Exactly solvable pieces for the mixed-spin (3/2, 1/2) Heisenberg model on the diamond-decorated square lattice, J = (1, 2/3)

Spins 3/2 (A sites) and 1/2 (B sites) sit on the infinite square lattice with every bond replaced by a bonded pair of sites, each joined to both its ends. Its 2D cell has five sites (A, B1 to B4), and B1(0,−1) is B1 shifted by (0,−1) cells. Each cell's ten bonds form two symmetry classes:
class 1, J₁ = 1: A–B1, A–B1(0,−1), A–B2, A–B2(0,−1), A–B3, A–B3(1,0), A–B4, A–B4(1,0) (making a connected net)
class 2, J₂ = 2/3: B1–B2, B3–B4 (making dimers)
H = Σ J Sᵢ·Sⱼ counts each bond once, with ħ = 1. Bound the ground-state energy per site, e.

Decimal bounds are rounded outwards (lower ones down, upper ones up). Gaps and percentages come from the printed numbers.

Let cₖ be the mean of ⟨S·S⟩ over class k. The classes have 8/5 and 2/5 bonds per site, so e = (8/5)c₁ + (4/15)c₂. An operator inequality on a small piece, averaged over its symmetry copies, constrains c₁ and c₂ in any state. Minimizing e under such constraints gives a lower bound. A piece's sites are numbered as listed, and a sum of spins shares its letter with its quantum number.

Single bonds allow −5/4 ≤ c₁ ≤ 3/4 for spins 1/2 and 3/2 and −3/4 ≤ c₂ ≤ 1/4 for spins 1/2 and 1/2, so e ≥ −11/5, with the optimum c = (−5/4, −3/4).

Stars.
(a) On the three-arm star {B1, B2, A, A(0,1)}, K = S₂+S₃+S₄ and T = S₁+K give S₁·K = (1/2)T(T+1) − (1/2)K(K+1) − 3/8, with minimum −9/4 at (K, T) = (7/2, 3) (next −7/4 at (5/2, 2), then −5/4 at (3/2, 1)). Its bonds 1–3, 1–4 (class 1) and 1–2 (class 2) give 2c₁ + c₂ ≥ −9/4, which the last optimum's −13/4 violates.
(b) On the eight-arm star {A, B1, B2, B3, B4, B1(0,−1), B2(0,−1), B3(1,0), B4(1,0)}, K = S₂+…+S₉ and T = S₁+K give S₁·K = (1/2)T(T+1) − (1/2)K(K+1) − 15/8, with minimum −15/2 at (K, T) = (4, 5/2) (next −6 at (3, 3/2), then −9/2 at (2, 1/2)). Its eight bonds of class 1 give 8c₁ ≥ −15/2, which the last optimum's −10 violates.
By (a) and (b), e = (4/15)(2c₁ + c₂) + (2/15)(8c₁) ≥ −3/5 − 1 = −8/5, now at c = (−15/16, −3/8).

Simplices.
(c) On the triangle {B1, B2, A}, T = S₁+S₂+S₃ gives S₁·S₂ + S₁·S₃ + S₂·S₃ = (1/2)T(T+1) − 21/8, with minimum −9/4 at T = 1/2 (next −3/4 at 3/2, then 7/4 at 5/2). Its bonds 1–3, 2–3 (class 1) and 1–2 (class 2) give 2c₁ + c₂ ≥ −9/4, which the last optimum's −9/4 just meets.
They gain nothing, as c = (−15/16, −3/8) still satisfies the one inequality kept for these pieces.

Complete multipartite pieces.
(d) On the square {B3(1,0), B4(1,0), A, A(1,0)} (opposite corners first), K = S₁+S₂, L = S₃+S₄ and T = K+L give K·L = (1/2)T(T+1) − (1/2)L(L+1) − (1/2)K(K+1), with minimum −4 at (K, L, T) = (1, 3, 2) (next −3 at (1, 2, 1)). Its four bonds of class 1 give 4c₁ ≥ −4, which the last optimum's −15/4 satisfies.
They gain nothing, as c = (−15/16, −3/8) still satisfies the one inequality kept for these pieces.

Pieces with weighted inner bonds.
(e) On the four-triangle windmill {A, B1, B2, B3, B4, B1(0,−1), B2(0,−1), B3(1,0), B4(1,0)}, K = S₂+S₃, L = S₄+S₅, M = S₆+S₇, N = S₈+S₉, P = K+L+M+N and T = S₁+P give 2S₁·P + 3S₈·S₉ + 3S₆·S₇ + 3S₄·S₅ + 3S₂·S₃ = T(T+1) − P(P+1) + (3/2)N(N+1) + (3/2)M(M+1) + (3/2)L(L+1) + (3/2)K(K+1) − 51/4, with minimum −12 at (K, L, M, N, P, T) = (0, 0, 1, 1, 2, 1/2), (0, 1, 1, 1, 3, 3/2) and (1, 1, 1, 1, 4, 5/2) (next −11 at (0, 0, 0, 1, 1, 1/2)), up to swapping like groups of sites. Its eight class-1 and four class-2 bonds, counted with their weights, give 16c₁ + 12c₂ ≥ −12, which the last optimum's −39/2 violates.
By (b) and (e), e = (7/45)(8c₁) + (1/45)(16c₁ + 12c₂) ≥ −7/6 − 4/15 = −43/30, now at c = (−15/16, 1/4).

Trial states give upper bounds.
Put B1, B2, B3 and B4 down and A up in every cell. Then 8 of 8 and 0 of 2 bonds are antiparallel, so c = (−3/4, 1/4) and e ≤ −17/15 < −1.1333.
On each antiparallel bond, with i up and j down, now apply exp(−2iθ SˣᵢSʸⱼ), and write s = sin θ, u = cos θ. These gates commute, and a partner of spin S shortens a site's mean spin by u^(2S). Summing 2S over a site's partners gives m = 8 (A) and 6 (B1, B2, B3, B4). With g = uᵐ⁻¹, a gated bond's ⟨S·S⟩ is multiplied by gᵢgⱼ + s(gᵢ + gⱼ), and any other's by u^(2S) for each partner that its ends don't share:
  c₁ = −(3/4)u¹² − (3/4)su⁵ − (3/4)su⁷
  c₂ = 1/4
At s = 0.15, c ≈ (−0.86444, 0.25) and e ≤ −1.3164.

Each row keeps the pieces above it, except in the last column. Gaps run from the exact fractions above to the −1.3164 of the gated state, relative to its magnitude.
pieces added | inequalities kept for these pieces (the strongest for each left side) | e ≥ | gap | e ≥ from these and single bonds
single bonds | 4 | −2.2000 | 67% | −2.2000
stars | 3 | −1.6000 | 22% | −1.6000
simplices | 1 | −1.6000 | 22% | −1.9334
complete multipartite pieces | 1 | −1.6000 | 22% | −1.8000
pieces with weighted inner bonds | 14 | −1.4334 | 8.9% | −1.4334
The last column also rests on:
  for simplices, e = (16/15)c₁ + (4/15)(2c₁ + c₂) ≥ −4/3 − 3/5 = −29/15
  for complete multipartite pieces, e = (4/15)c₂ + (2/5)(4c₁) ≥ −1/5 − 8/5 = −9/5
  for pieces with weighted inner bonds, e = (14/15)(−c₂) + (1/10)(16c₁ + 12c₂) ≥ −7/30 − 6/5 = −43/30
Of the inequalities kept in all rows together, 14 aren't printed above, as no bound in the table needs them.

So −1.4334 ≤ e ≤ −1.3164. The gated state leaves slack 0.5845 in (b) and 1.1690 in (e). Multiplied by 7/45 and 1/45, that is 78% and 22% of the gap of 0.1170. With e ≤ −1.3164, the inequalities above force −0.938 ≤ c₁ ≤ −0.843; c₂ ≥ 0.124. Separable pairs have c₁ ≥ −3/4, so there are entangled bonds in class 1.